Exactly solvable pieces for the SU(5) Heisenberg model on the triangle-decorated quartz net, J = (1, 2/3)

SU(5) spins, each with five colours, sit on the infinite quartz net with an extra site joined to both ends of every bond. Its 3D cell has nine sites (A1 to A3, B1 to B6), and A2(0,−1,0) is A2 shifted by (0,−1,0) cells. Each cell's 18 bonds form two symmetry classes:
class 1, J₁ = 1: A1–A2, A1–A2(0,−1,0), A1–A3, A1–A3(−1,−1,0), A2–A3(0,0,1), A2–A3(−1,0,1) (original bonds, making a connected net)
class 2, J₂ = 2/3: A1–B1, A1–B2, A1–B3, A1–B4, A2–B2, A2–B4(0,1,0), A2–B5, A2–B6, A3–B1(1,1,0), A3–B3, A3–B5(0,0,−1), A3–B6(1,0,−1) (making a connected net)
H = Σ J Pᵢⱼ counts each bond once, and Pᵢⱼ swaps two sites' colours. Bound the ground-state energy per site, e.

Decimal bounds are rounded outwards (lower ones down, upper ones up). Gaps and percentages come from the printed numbers.

Let pₖ be the mean of ⟨P⟩ over class k. The classes have 2/3 and 4/3 bonds per site, so e = (2/3)p₁ + (8/9)p₂. An operator inequality on a small piece, averaged over its symmetry copies, constrains p₁ and p₂ in any state. Minimizing e under such constraints gives a lower bound. A piece's sites are numbered as listed. The sum C of all swaps within a set equals Σ (column − row) over the boxes of its Young diagram, which has at most five rows, and subsets' diagrams combine by the Littlewood–Richardson rule. Diagrams are given by row lengths, in the order of the C terms.

Single bonds allow −1 ≤ p₁, p₂ ≤ 1, so e ≥ −14/9, with the optimum p = (−1, −1).

Stars.
(a) On the eight-arm star {A1, A2, A3, B1, B2, B3, B4, A2(0,−1,0), A3(−1,−1,0)}, P₁₂+P₁₃+P₁₄+P₁₅+P₁₆+P₁₇+P₁₈+P₁₉ = C(1…9) − C(2…9) has minimum −4, at [2⁴,1] [2⁴] (C = −12, −8), [3,2,2,1,1] [3,2,2,1] (C = −8, −4), [3,3,1³] [3,3,1,1] (C = −6, −2) and others, and next −3. Its bonds 1–2, 1–3, 1–8, 1–9 (class 1) and 1–4, 1–5, 1–6, 1–7 (class 2) give 4p₁ + 4p₂ ≥ −4, which the last optimum's −8 violates.
By p₂ ≥ −1 and (a), e = (2/9)p₂ + (1/6)(4p₁ + 4p₂) ≥ −2/9 − 2/3 = −8/9, now at p = (0, −1).

Simplices gain nothing, as p = (0, −1) still satisfies the one inequality kept for these pieces: p₁ + 2p₂ ≥ −3, from equal weights on the triangle {A1, A2, B2}.

Pieces with weighted inner bonds.
(b) On the triangle {B1, A1, A3(−1,−1,0)}, 2(P₁₂+P₁₃) − P₂₃ = 2C(1…3) − 3C(2,3) has minimum −3, at [1³] [1,1] (C = −3, −1) and [2,1] [2] (C = 0, 1), and next 3, for example at [2,1] [1,1] (C = 0, −1). Its bonds 2–3 (class 1) and 1–2, 1–3 (class 2), counted with their weights, give −p₁ + 4p₂ ≥ −3, which the last optimum's −4 violates.
By (a) and (b), e = (8/45)(4p₁ + 4p₂) + (2/45)(−p₁ + 4p₂) ≥ −32/45 − 2/15 = −38/45, now at p = (−1/5, −4/5).

Trial states give upper bounds.
A group of n sites, antisymmetrized in n colours, has P = −1 inside. Between groups of n and m sites with s colours in common, ⟨P⟩ = s/(nm).
Colour {A1, A3, B1, B3, B4} with 1,2,3,4,5, {A2, B6, A1(0,1,0), B1(0,1,0), B4(0,1,0)} with 1,2,3,4,5, {B2} with 1, {B5} with 1, {A2(0,1,0), B2(0,1,0), B5(0,1,0), A3(0,1,1), B6(1,1,0)} with 1,2,3,4,5 and {B3(0,1,0)} with 1, and repeat by (1,2,0), (1,0,0) and (0,0,1). Then p₁ = (3 × (−1) + 9 × 1/5)/12 = −1/10 and p₂ = (12 × (−1) + 12 × 1/5)/24 = −2/5, so e ≤ −19/45 < −0.4222.
Random colours have e = 14/45, and the trial state gains 11/15 on that.

Each row keeps the pieces above it, except in the last column. Gaps run from the exact fractions above to the −19/45 of the trial state, relative to that gain.
pieces added | inequalities kept for these pieces (the strongest for each left side) | e ≥ | gap | e ≥ from these and single bonds
single bonds | 4 | −1.5556 | 155% | −1.5556
stars | 7 | −0.8889 | 64% | −0.8889
simplices | 1 | −0.8889 | 64% | −1.5556
pieces with weighted inner bonds | 14 | −0.8445 | 58% | −1.5556
Of the inequalities kept in all rows together, 19 aren't printed above, as no bound in the table needs them.

So −0.8445 ≤ e ≤ −0.4222. The trial state leaves slack 2 in (a) and 3/2 in (b). Multiplied by 8/45 and 2/45, that is 84% and 16% of the gap of 19/45. With e ≤ −19/45, single bonds and the lettered inequalities force p₁ ≤ 0.275; −0.800 ≤ p₂ ≤ 0.275.

Varying J₂ alone needs no new inequality. The bound is then a broken line:
J₂ | optimal p | e ≥
0 to 1/2 | (−1, 0) | −2/3
1/2 to 2 | (−1/5, −4/5) | −2/15 − (16/15)J₂